Density-matrix bounds for the phosphaethynolate ion (PCO⁻) as the C–O bond stretches, (10e, 8o)

The model geometry is linear, with these bond lengths in Å: C–O 1.20; C–P 1.62. From there C–O is set to r = 1, 1.2, 1.4, 1.7, 2, 2.4 and 3 Å, the pieces moving rigidly. At each point H is the Coulomb Hamiltonian of 10 electrons in the 8 natural orbitals of a ¹A₁ CASSCF/cc-pVDZ solution, with 10 inner orbitals (8 a₁, 1 b₁, 1 b₂) kept full. This finite model is defined by its integrals in double precision, and its lower bounds say nothing about the continuum.

Orbitals at 1.2 Å (C2v labels; main atomic weights):
1 (b₁), 2 (b₂): π(C–O, C–P); P 3p 47%, C 2p 43%
3 (a₁): σ(C–O); O 2p 64%, C 2p 24%
4 (b₁), 5 (b₂): nonbonding π; O 2p 70%, P 3p 27%
6 (b₁), 7 (b₂): π*(C–O, C–P); C 2p 52%, P 3p 23%
8 (a₁): σ*(C–O); C 2s 27%, C 2p 25%, O 2p 22%, non-valence 11%

E(r) is H's lowest singlet eigenvalue, in millihartree (mEh) from −453.471 hartree. The correlation energy will mean its depth below the restricted Hartree–Fock solution of H that is reached from Φ, the closed-shell determinant of these orbitals with most weight in that state. How do the lower bounds hold up along this path, and do MP2 or coupled cluster fall below them?

Energy bounds are rounded outwards (lower ones down, upper ones up), and MP2, CCSD and CCSD(T) energies towards E. The bounds' gaps, and the percentages that follow, come from the printed numbers.

⟨H⟩ is linear in the one- and two-electron density matrices (the moments), so its minimum under conditions that every state obeys is a lower bound, here certified in interval arithmetic. The minimizing moments are called the optimum. With annihilators a, occupations n = a†a and their total N, ⟨B†B⟩ ≥ 0 for any linear combination B of monomials aa (D), a†a† (Q) or a†a (G). For aaa (T1) or a†aa (T2), the three-electron terms cancel in ⟨B†B + BB†⟩ ≥ 0. The moments are spin-invariant, and obey the sum rules ⟨X(N − 10)⟩ = ⟨XS_z⟩ = 0 for X = 1 or a†a.

Full CI gives the trial state Ψ (¹A₁), which is numerically exact, so the gaps below are the lower bounds' own slack.
r | natural occupations | weight of Φ | correlation energy | E ≤
1 Å | 1.99 1.99 1.99 1.97 1.97 0.03 0.03 0.01 | 0.96 | 98.5 | −19.764
1.2 Å | 1.98 1.98 1.98 1.96 1.96 0.06 0.06 0.02 | 0.93 | 122 | −123.497
1.4 Å | 1.97 1.97 1.96 1.95 1.95 0.09 0.09 0.04 | 0.90 | 140 | −87.270
1.7 Å | 1.95 1.95 1.94 1.94 1.91 0.11 0.11 0.09 | 0.86 | 146 | 9.28
2 Å | 1.97 1.97 1.92 1.92 1.87 0.14 0.11 0.11 | 0.83 | 132 | 83.37
2.4 Å | 1.99 1.99 1.90 1.90 1.85 0.16 0.11 0.11 | 0.82 | 124 | 139.11
3 Å | 2.00 2.00 1.93 1.91 1.91 0.09 0.09 0.06 | 0.88 | 100 | 182.385

Lower bounds, with each gap as a share of the correlation energy:
r | DQ | DQG | DQG+T1 | DQG+T1+T2
1 Å | −437 (424%) | −22.80 (3.1%) | −22.27 (2.5%) | −20.009 (0.25%)
1.2 Å | −655 (436%) | −129.77 (5.1%) | −128.55 (4.1%) | −123.969 (0.39%)
1.4 Å | −734 (462%) | −97.20 (7.1%) | −95.13 (5.6%) | −88.378 (0.79%)
1.7 Å | −816 (565%) | −8.48 (12%) | −4.28 (9.3%) | 6.11 (2.2%)
2 Å | −858 (713%) | 55.5 (21%) | 63.76 (15%) | 77.51 (4.4%)
2.4 Å | −821 (774%) | 109.0 (24%) | 120.00 (15%) | 134.70 (3.6%)
3 Å | −462 (644%) | 168.86 (14%) | 175.82 (6.6%) | 181.086 (1.3%)
mean seconds | 0.1 | 0.2 | 0.5 | 2.8

Next is the DQG optimum, uncertified. An eigenvalue is the least value of a condition's mean square over B with coefficients of norm 1 (– if above −10⁻⁵).
r | DQG gap | largest difference from Ψ's occupations | T1 eigenvalue | T2 eigenvalue | gap closed by T1
1 Å | 3.036 | 0.0030 | −0.0016 | −0.0019 | 17%
1.2 Å | 6.273 | 0.0083 | −0.0038 | −0.0052 | 19%
1.4 Å | 9.93 | 0.014 | −0.0065 | −0.0095 | 21%
1.7 Å | 17.76 | 0.036 | −0.013 | −0.024 | 24%
2 Å | 27.87 | 0.097 | −0.021 | −0.039 | 30%
2.4 Å | 30.11 | 0.13 | −0.038 | −0.055 | 37%
3 Å | 13.525 | 0.032 | −0.020 | −0.025 | 51%

At 1.2 Å, Ψ has the leading weights |22222000⟩ 0.931, |22211110⟩ 0.017, |22202200⟩ 0.0082 (digits are occupations of that point's natural orbitals, in order). The DQG optimum violates T1, for example on orbitals 1 [π(C–O, C–P)], 3 [σ(C–O)], 4 [nonbonding π] and 8 [σ*(C–O)]. Take B₁ = a₈↑a₄↑a₃↑ and B₂ = a₈↑a₃↑a₁↑ (braces are anticommutators).
rounded mean of | Ψ | DQG
{B₁†, B₁} = n₃↑n₄↑n₈↑ + (1−n₃↑)(1−n₄↑)(1−n₈↑) = 1 − n₃↑ − n₄↑ − n₈↑ + n₃↑n₄↑ + n₃↑n₈↑ + n₄↑n₈↑ | 0.0006 | 0.0003
{B₂†, B₂} = n₁↑n₃↑n₈↑ + (1−n₁↑)(1−n₃↑)(1−n₈↑) | 0.0006 | 0.0000
{B₁†, B₂} = −[n₃↑n₈↑ − (1−n₃↑)(1−n₈↑)]a†₄↑a₁↑ = (1 − n₃↑ − n₈↑)a†₄↑a₁↑ | −0.0002 | −0.0013
In the last column B₂ has a mean square of about zero, which by Cauchy–Schwarz leaves no room for such a cross term. For B = B₁ + B₂, ⟨B†B + BB†⟩ = 0.0003 + 0.0000 − 2×0.0013 = −0.0023, against 0.0008 in Ψ. Alone, this 2×2 block gives E ≥ −129.71, closing 1.0% of the gap.

That optimum also violates T2, for example on orbitals 1 [π(C–O, C–P)], 3 [σ(C–O)], 4 [nonbonding π] and 8 [σ*(C–O)]. Take B₁ = a†₁↑a₈↑a₃↑ and B₂ = a†₄↑a₈↑a₃↑.
rounded mean of | Ψ | DQG
{B₁†, B₁} = (1−n₁↑)n₃↑n₈↑ + n₁↑(1−n₃↑)(1−n₈↑) = n₁↑ − n₁↑n₃↑ − n₁↑n₈↑ + n₃↑n₈↑ | 0.0008 | 0.0007
{B₂†, B₂} = n₃↑(1−n₄↑)n₈↑ + (1−n₃↑)n₄↑(1−n₈↑) | 0.0008 | 0.0004
{B₁†, B₂} = −[n₃↑n₈↑ − (1−n₃↑)(1−n₈↑)]a†₄↑a₁↑ = (1 − n₃↑ − n₈↑)a†₄↑a₁↑ | −0.0002 | −0.0013
In the last column the cross term's size exceeds the Cauchy–Schwarz limit √(0.0007×0.0004) = 0.0005. For B = B₁ + B₂, ⟨B†B + BB†⟩ = 0.0007 + 0.0004 − 2×0.0013 = −0.0015, against 0.0012 in Ψ. Alone, this 2×2 block gains next to nothing.

At 2.4 Å, where the DQG gap is largest in mEh, Ψ has the leading weights |22222000⟩ 0.824, |22220200⟩ 0.051, |22112011⟩ 0.026. The DQG optimum violates T2, for example on orbitals 3 [π(C–P)], 5 [σ(C–O)] and 6 [σ*(C–O)]. For B = a†₃↓a₆↑a₅↑, {B†, B} = (1−n₃↓)n₅↑n₆↑ + n₃↓(1−n₅↑)(1−n₆↑) = n₃↓ − n₃↓n₅↑ − n₃↓n₆↑ + n₅↑n₆↑ has the mean 0.006 in Ψ, but −0.013 in that optimum. Alone, this inequality gains next to nothing.

That optimum also violates T1, for example on orbitals 5 [σ(C–O)], 6 [σ*(C–O)] and 7 [π*(C–P)]. For B = a₇↑a₆↑a₅↑, {B†, B} = n₅↑n₆↑n₇↑ + (1−n₅↑)(1−n₆↑)(1−n₇↑) = 1 − n₅↑ − n₆↑ − n₇↑ + n₅↑n₆↑ + n₅↑n₇↑ + n₆↑n₇↑ has the mean 0.004 in Ψ, but −0.010 in that optimum. Alone, this inequality gains next to nothing.

At 3 Å, Ψ has the leading weights |22222000⟩ 0.883, |22211110⟩ 0.025, |22202200⟩ 0.022. The DQG optimum violates T2, for example on orbitals 3 [σ(C–O)], 4 [π(C–P)], 6 [π*(C–P)] and 8 [σ*(C–O)]. Take B₁ = a†₄↓a₆↑a₃↑ and B₂ = a†₃↓a₈↑a₃↑.
rounded mean of | Ψ | DQG
{B₁†, B₁} = n₃↑(1−n₄↓)n₆↑ + (1−n₃↑)n₄↓(1−n₆↑) = n₄↓ − n₃↑n₄↓ + n₃↑n₆↑ − n₄↓n₆↑ | 0.051 | 0.057
{B₂†, B₂} = n₃↑(1−n₃↓)n₈↑ + (1−n₃↑)n₃↓(1−n₈↑) | 0.005 | 0.000
{B₁†, B₂} = −[n₃↑ + (1−n₃↑)]a†₃↓a†₆↑a₈↑a₄↓ = −a†₃↓a†₆↑a₈↑a₄↓ | 0.011 | 0.017
In the last column B₂ has a mean square of about zero, which by Cauchy–Schwarz leaves no room for such a cross term. For B = B₁ − 3B₂, ⟨B†B + BB†⟩ = 0.057 + 9×0.000 − 6×0.017 = −0.045, against 0.030 in Ψ. Alone, this 2×2 block, the better of two tried, gives E ≥ 169.06, closing 1.5% of the gap.

MP2, CCSD (iterated from the CISD amplitudes) and CCSD(T) are floating-point values for the same H, on the restricted Hartree–Fock solution that Φ relaxes to.
r | HOMO–LUMO gap (hartree) | MP2 | CCSD | CCSD(T)
1 Å | 0.77 | −16.3 | −17.7 | −19.40
1.2 Å | 0.61 | −118.3 | −117.0 | −122.92
1.4 Å | 0.54 | −75.6 | −76.8 | −86.66
1.7 Å | 0.50 | 46.7 | 19.9 | 11.5
2 Å | 0.50 | 125.2 | 88.8 | 84.95
2.4 Å | 0.42 | 171.9 | 143.8 | 139.15
3 Å | 0.50 | 198.9 | 186.7 | 183.33
All the values shown lie above the upper bounds, and so above E.

One point's lower bound and another's upper bound enclose E(3 Å) − E(1.2 Å), which the trial energies put at 305.882.
conditions | at least | at most | width over that
DQG | 168.86 − (−123.497) = 292.357 | 182.385 − (−129.77) = 312.155 | 6.5%
DQG+T1 | 175.82 − (−123.497) = 299.317 | 182.385 − (−128.55) = 310.935 | 3.8%
DQG+T1+T2 | 181.086 − (−123.497) = 304.583 | 182.385 − (−123.969) = 306.354 | 0.58%
DQG proves that 1.2 Å is the lowest of these points in this orbital space, whereas DQ cannot rule out 1 Å, 1.4 Å, 1.7 Å, 2 Å, 2.4 Å or 3 Å.